Sums of squares for the chain of ℤ₂ matter and link spins

Each cell n ∈ ℤ has two spins ½, with Pauli matrices (Xₙ, Yₙ, Zₙ) and (X′ₙ, Y′ₙ, Z′ₙ), and

H = Σₙ [−XₙZ′ₙXₙ₊₁ − Zₙ − 0.5 X′ₙ − 0.25 Z′ₙ].

Bound the ground-state energy per cell, e, by writing H as a constant plus squares.

Bounds are rounded outwards (lower ones down, upper ones up), but values after ≈ are rounded to the nearest. Gaps come from the printed numbers.

Term by term, e ≥ −2.75. Anticommuting terms do better: (−X₁Z′₁X₂ − Z₁)² = 2 and (−0.5X′₁ − 0.25Z′₁)² = 0.3125, so e ≥ −√2 − √0.3125 ≥ −1.974.

A square A†A has a nonnegative mean, and a Pauli string's lies in [−1, 1]. Write ≃ for equality once summed over translates.
A = Y′₁Z₂ + 4iZ′₁Z₂ + 6X₁Y₂ + 4iY₁Y₂ has A†A = 69 − 48Z₁ − 8X′₁ − 48X₁Z′₁X₂ + 8Y₁Y′₁X₂.
B = 3X′₁Z₂ + 5iY′₁Z₂ − 4Z′₁Z₂ + 2Y₁Y₂ has B†B = 54 − 40X′₁ − 30Z′₁ − 20Y₁Y′₁X₂.
The summand of H is then ≃ (1/48) A†A + (1/120) B†B − 151/80, so e ≥ −151/80 ≈ −1.8875.

A better choice:
C = 2Z₂ + 5Z′₁Z₂ − 11iX₁Y₂ + 9Y₁Y₂ − 3X₂Z′₂X₃ has C†C = 240 − 198Z₁ + 20Z′₁ − 44X₁X₂ − 110X₁Z′₁X₂ − 66X₁Z₂Z′₂X₃.
D = 12 − 6Z₂ − 5X′₁Z₂ − 3Z′₁Z₂ + 3iX₁Y₂ − 6X₂Z′₂X₃ has D†D = 259 + 60X′₁ + 36Z′₁ − 144Z₂ − 120X′₁Z₂ − 72Z′₁Z₂ − 36X₁X₂ − 30X₁X′₁X₂ − 18X₁Z′₁X₂ − 144X₂Z′₂X₃ + 36X₁Z₂Z′₂X₃ ≃ 259 − 144Z₁ + 60X′₁ + 36Z′₁ − 120X′₁Z₂ − 72Z′₁Z₂ − 36X₁X₂ − 30X₁X′₁X₂ − 162X₁Z′₁X₂ + 36X₁Z₂Z′₂X₃.
E = 6 − 3X′₁ − 3Z′₁ − 3Z₂ − 4iY′₁Z₂ + 6Z′₁Z₂ − 3iX₁Y₂ − 3X₁Z′₁X₂ has E†E = 133 − 84X′₁ − 72Z′₁ − 72Z₂ + 42X′₁Z₂ + 48Z′₁Z₂ + 36X₁X₂ − 72X₁Z′₁X₂ ≃ 133 − 72Z₁ − 84X′₁ − 72Z′₁ + 42X′₁Z₂ + 48Z′₁Z₂ + 36X₁X₂ − 72X₁Z′₁X₂.
F = X′₁ + 4Z′₁ − Z₂ + 3X′₁Z₂ + 6iY′₁Z₂ − 10Z′₁Z₂ + 5iX₁Y₂ has F†F = 188 − 126X′₁ − 16Z′₁ − 74Z₂ + 46X′₁Z₂ − 20Z′₁Z₂ − 10X₁X₂ + 30X₁X′₁X₂ − 100X₁Z′₁X₂ ≃ 188 − 74Z₁ − 126X′₁ − 16Z′₁ + 46X′₁Z₂ − 20Z′₁Z₂ − 10X₁X₂ + 30X₁X′₁X₂ − 100X₁Z′₁X₂.
The summand of H is then ≃ 0.0011 C†C + 0.0022 D†D + 0.0042 E†E + 0.0022 F†F − 1.806 − 0.0002 Z₁ − 0.002 X′₁ − 0.0136 Z′₁ − 0.0136 X′₁Z₂ + 0.0008 Z′₁Z₂ − 0.0016 X₁X₂ − 0.0002 X₁Z′₁X₂ − 0.0066 X₁Z₂Z′₂X₃, so e ≥ −1.8446, after subtracting the sizes of the leftover strings.

Matrix-product states of bond dimension χ give e ≤ −1.7694 (χ = 2) and −1.7697 (χ = 4 to 32). From its unrounded means, the best has ⟨C†C⟩ = 26.1, ⟨D†D⟩ = 5.77, ⟨E†E⟩ = 1.46 and ⟨F†F⟩ = 3.78. With their weights these contribute 0.0287 + 0.0127 + 0.0061 + 0.0083 = 0.0558 to its excess of about 0.0749 over −1.8446, and the leftover strings the rest. The best product state found has −1.6216, which puts the correlation energy at about 0.1481. Gaps to −1.7697 below are fractions of that.

A semidefinite program finds the best squares built from all strings, of limited length, in a window of sites (ordered 1, 1′, 2, …), with leftover terms of H bounded by their size:

most factors | most sites spanned | window | strings | e ≥ | gap | time
1 | 1 | 4 | 13 | −2.560 | 534% | 0.01 s
1 | 1 | 12 | 37 | −2.560 | 534% | 0.02 s
2 | 2 | 4 | 40 | −1.831 | 41% | 0.02 s
2 | 2 | 10 | 112 | −1.7750 | 3.6% | 0.2 s
2 | 3 | 6 | 100 | −1.783 | 9.0% | 0.1 s
3 | 3 | 4 | 112 | −1.831 | 41% | 0.06 s
3 | 3 | 6 | 208 | −1.783 | 9.0% | 0.6 s
2 | 3 | 10 | 184 | −1.7719 | 1.5% | 0.9 s
3 | 4 | 6 | 397 | −1.783 | 9.0% | 2 s

So −1.7719 ≤ e ≤ −1.7697. The lower bound comes from the row (2, 3, 10), by a separate certificate that is not printed. The row (2, 2, 10) falls from −1.7750 to −1.793 when the squares may not use Xₙ anywhere, −1.7769 without YₙX′ₙ, −1.7760 without XₙZ′ₙ, −1.7759 without Z′ₙXₙ₊₁, −1.7759 without XₙY′ₙ, −1.7758 without Y′ₙXₙ₊₁, −1.7757 without XₙX′ₙ and −1.7756 without X′ₙXₙ₊₁. Other strings, which it uses no more than these, were not tested.

uncertified mean | best row's optimum | trial state
XₙZ′ₙXₙ₊₁ | 0.441 | 0.430
Zₙ | 0.813 | 0.820
X′ₙ | 0.774 | 0.788
Z′ₙ | 0.521 | 0.504
X′ₙZₙ₊₁ | 0.761 | 0.775
Z′ₙZₙ₊₁ | 0.402 | 0.396
XₙXₙ₊₁ | 0.282 | 0.261
XₙX′ₙXₙ₊₁ | 0.067 | 0.055
XₙZₙ₊₁Z′ₙ₊₁Xₙ₊₂ | 0.067 | 0.044